Quantum energy of a crystal with the body-centred cubic structure at T = 1/2

An infinite crystal has lattice vectors (−1, 1, 1), (1, −1, 1) and (1, 1, −1), with A of mass 1 at (0, 0, 0). Each pair along a unit vector n has energy ½κ(n·(u − u′))² in its displacements, with κ = 6 at distance √3 and κ = 1 at distance 2. With ħ and Boltzmann's constant 1, bound W, the excess of the quantum over the classical mean energy per mode.

Bounds are rounded outwards (lower ones down, upper ones up), and the gaps between them come from the printed numbers.

W is the mean of g = T(y coth y − 1), y = √x, over the eigenvalues x = ω² of D, the matrix of force constants. As a sum of 2Tx/(x + ν²) over Matsubara frequencies ν, g(x) has derivatives of alternating sign. Since (a − b)² ≤ 2a² + 2b² for each spring, x is at most twice the highest ω² of one atom with the rest clamped, so x ≤ 36.

Each site has eight springs of 6 and six springs of 1, so its own block of D has eigenvalues 18, 18, 18 and it adds to tr D² 3×18² + 8×36 + 6×1 = 1266.

For k = 0, 1, …, the moments mₖ = ⟨xᵏ⟩ begin 1, 18, 422, 11220, 318918, 9431388, 286197852, 8842660712. The means of (36 − x)xᵏ begin 18, 226, 3972, 85002, 2049660, 53332116.

A Gauss, Radau or Lobatto rule replaces the spectrum by a few weighted nodes with the same moments up to order K, fixing none, one or both ends of x's range as nodes. The others are the roots of a polynomial that is orthogonal under the weight which vanishes at those ends. The rule integrates a Hermite interpolant of g, whose remainder has one sign, so rules with a node at 0 give lower bounds and the others upper bounds.
K = 1: Lobatto gives (1/2) g(0) + (1/2) g(36), so W ≥ 1.250.
   Gauss gives g(18), so W ≤ 1.623.
K = 2: Radau gives (49/211) g(0) + (162/211) g(211/9), so W ≥ 1.475.
   Radau gives (162/211) g(113/9) + (49/211) g(36) ≈ 0.979 + 0.581, so W ≤ 1.560.
K = 3: Lobatto gives 0.1428 g(0) + 0.6979 g(1986/113) + 0.15928 g(36) ≈ 0 + 1.1146 + 0.3982, so W ≥ 1.512.
   Gauss, from the roots of 49x² − 1812x + 11938, gives 0.5247 g(8.578) + 0.4753 g(28.40) ≈ 0.5104 + 1.0289, so W ≤ 1.540.
K = 4: Radau, from the roots of 5969x² − 251421x + 2173749, gives 0.07687 g(0) + 0.542478 g(12.1513) + 0.380656 g(29.9698) ≈ 0 + 0.67604 + 0.85165, so W ≥ 1.5276.
   Radau, from the roots of 5105x² − 158091x + 858417, gives 0.418068 g(7.02225) + 0.488231 g(23.9456) + 0.093701 g(36) ≈ 0.35045 + 0.95058 + 0.23426, so W ≤ 1.5353.
K = 5: Lobatto, from the roots of 286139x² − 10466268x + 76325793, gives 0.05278 g(0) + 0.470606 g(10.0586) + 0.410468 g(26.5190) + 0.066144 g(36) ≈ 0 + 0.51360 + 0.85172 + 0.16536, so W ≥ 1.5306.
   Gauss, from the roots of 167089x³ − 9101478x² + 137156745x − 502736274, gives 0.29537 g(5.4221) + 0.41697 g(17.703) + 0.28766 g(31.346) ≈ 0.2028 + 0.6691 + 0.6615, so W ≤ 1.5334.

Gaps are relative to the last row's midpoint, W ≈ 1.53, and some odd K are skipped.
K | W ≥ | W ≤ | gap/W
6 | 1.53208 | 1.53292 | 0.055%
7 | 1.53240 | 1.53270 | 0.020%
8 | 1.53252 | 1.53264 | 0.0078%
10 | 1.532581 | 1.532595 | 0.00092%
12 | 1.5325880 | 1.5325898 | 0.00012%
These rules and 12 exact moments took 0.2 s. The Wigner–Kirkwood series begins 3 − 211/45 + 748/63 − 53153/1575 ≈ −23.56, with growing terms. At K = 8, knowing only x ≤ 72 gives W ≤ 1.53267, and having no ceiling W ≤ 1.53270, which multiply the gap by 1.3 and 1.5.

The derivatives of √x alternate too, so the K = 12 rules put the zero-point energy per mode at 2.0221 ≤ ⟨ω⟩/2 ≤ 2.0237.